Sturmian bounds for Be₂H₃¹⁰⁺ as a piece of the face-centred cubic lattice

Nuclei 1–5, of charges 4, 4, 1, 1, 1, are fixed at (0,1,1), (1,0,1), (1,1,0), (1,1,2) and (2,2,2), in units of 0.6/√2. An electron in ℝ³, at distances r₁, …, r₅ from them, has H = −½Δ − 4/r₁ − 4/r₂ − 1/r₃ − 1/r₄ − 1/r₅ in atomic units. We enclose its ground energy E.

Bounds are rounded outwards (lower ones down, upper ones up), and the ratios Mv/v up for E's lower bound and down for its upper one. Gaps and percentages of −E come from the printed bounds.

The point group Cs makes the sites within {1,2} equivalent. The table gives the distances Rᵢⱼ, the potential of the other charges Zⱼ, and ⟨H⟩ (rounded up) in each nucleus's own 1s orbital. Distances, overlaps and matrices are shown rounded, but used unrounded.
site | to 1 | to 2 | to 3 | to 4 | to 5 | Σ Zⱼ/Rᵢⱼ | 1s energy
1 | 0 | 0.6 | 0.6 | 0.6 | 1.04 | 11.0 | −18.6
3 | 0.6 | 0.6 | 0 | 0.849 | 1.04 | 15.5 | −8.90
4 | 0.6 | 0.6 | 0.849 | 0 | 0.6 | 16.2 | −9.05
5 | 1.04 | 1.04 | 1.04 | 0.6 | 0 | 10.3 | −7.81
Site 1 gives E ≤ −18.6, and merging all 11 units of charge gives E ≥ −60.5.

In the inner product of −½Δ + k²/2, k/rᵢ = Σₙ Pᵢₙ/n, where Pᵢₙ projects on the n² Sturmians of shell n about site i (hydrogen orbitals, all with exponent k). So H ≥ −k²/2 exactly when K = Σ ZᵢPᵢₙ/n is at most k (Birman–Schwinger). Past shell N, replacing 1/n by 1/(N+1) raises K and gives a lower bound on E, while replacing it by 0 gives an upper bound. As Σₙ Pᵢₙ = 1, either leaves a finite matrix.

For N = 1, K ≤ 5.5 + ½Σ ZᵢPᵢ₁, and that sum's nonzero eigenvalues are those of Mᵢⱼ = S(Rᵢⱼ)Zⱼ, with the overlap S(R) = (1+kR)e^(−kR). For a positive v, the top one lies between the least and greatest (Mv)ᵢ/vᵢ (Collatz–Wielandt). At k = 7.7, S(0.6) = 0.055, S(0.849) = 0.011 and S(1.04) = 0.0030. Here are M, with its columns summed over equivalent sites, and a v:
M | 1,2 | 3 | 4 | 5 | v | Mv/v
1 | 4.221 | 0.055 | 0.055 | 0.003 | 1 | 4.336
3 | 0.443 | 1 | 0.011 | 0.003 | 1 | 1.457
4 | 0.443 | 0.011 | 1 | 0.055 | 1 | 1.510
5 | 0.024 | 0.003 | 0.055 | 1 | 1 | 1.083
So K ≤ 5.5 + 4.336/2 ≤ 7.7, and E ≥ −29.645.
For the upper bound, K ≥ Σ ZᵢPᵢ₁. At k = 4.9, S(0.6) = 0.208, S(0.849) = 0.081 and S(1.04) = 0.037. Here are M, with its columns summed over equivalent sites, and a v:
M | 1,2 | 3 | 4 | 5 | v | Mv/v
1 | 4.833 | 0.208 | 0.208 | 0.037 | 3 | 4.972
3 | 1.666 | 1 | 0.081 | 0.037 | 1 | 6.079
4 | 1.666 | 0.081 | 1 | 0.208 | 1 | 6.079
5 | 0.299 | 0.037 | 0.208 | 1 | 0 | –
So K reaches 4.972 ≥ 4.9, and E ≤ −12.005.

More shells, with k tuned, give these bounds in interval arithmetic. Only functions invariant under Cs are needed, as the ground state is positive.
N | functions | tail 11/(N+1) | lower | upper | gap/(−E) | time
1 | 4 | 11/2 | −29.1 | −12.3 | 81% | 10 ms
2 | 17 | 11/3 | −22.9 | −16.7 | 30% | 10 ms
3 | 44 | 11/4 | −21.6 | −19.3 | 11% | 10 ms
4 | 90 | 11/5 | −21.2 | −20.1 | 5.3% | 20 ms
6 | 259 | 11/7 | −20.92 | −20.59 | 1.6% | 50 ms
8 | 564 | 11/9 | −20.86 | −20.70 | 0.77% | 0.3 s
12 | 1742 | 11/13 | −20.818 | −20.765 | 0.26% | 3.9 s
From N = 8 to 12 the gap falls like N^−2.7. The upper bound passes site 1's −18.6 by N = 3. An uncertified Ritz calculation in 287 Gaussians gives −20.797.

A cut only misprices the weight beyond it. Here, uncertified, are the N = 12 trial state's weights ⟨Pᵢₙ⟩ in percent, the Gaussians' ⟨1/rᵢ⟩ = −∂E/∂Zᵢ, and the same derivative of the N = 2 lower bound.
site | n=1 | 2 | 3 | 4 | 5 | 6 | n>6 | ⟨1/rᵢ⟩ | at N=2
1 | 46.8 | 27.5 | 16.1 | 4.2 | 1.9 | 0.9 | 2.6 | 3.08 | 3.86
3 | 6.8 | 31.2 | 40.8 | 10.8 | 3.3 | 1.6 | 5.5 | 1.82 | 2.14
4 | 7.5 | 31.8 | 39.9 | 10.5 | 3.3 | 1.6 | 5.4 | 1.85 | 2.15
5 | 0.2 | 2.5 | 13.8 | 31.7 | 27.4 | 8.5 | 15.9 | 1.02 | 1.84
So ⟨−½Δ⟩ ≈ −20.80 + 8×3.08 + 1.82 + 1.85 + 1.02 ≈ 8.5. Cutting only some sites from 8 shells to 2 drops the lower bound from −20.86 to −21.55 for {1,2} (3.3% of −E), −21.40 for {5} (2.6%), −21.00 for {3} (0.67%) and −21.00 for {4} (0.67%).

Changing the charge of {4}, at N = 8:
charge | E
0.25 | [−19.50, −19.35]
0.5 | [−19.95, −19.79]
0.75 | [−20.40, −20.24]
1 | [−20.86, −20.70]
1.25 | [−21.32, −21.17]
1.5 | [−21.80, −21.64]
E is concave in it, with slope −⟨1/r₄⟩. So the chords from 1 to 0.25 and 1.5 prove 1.6 ≤ ⟨1/r₄⟩ ≤ 2.20.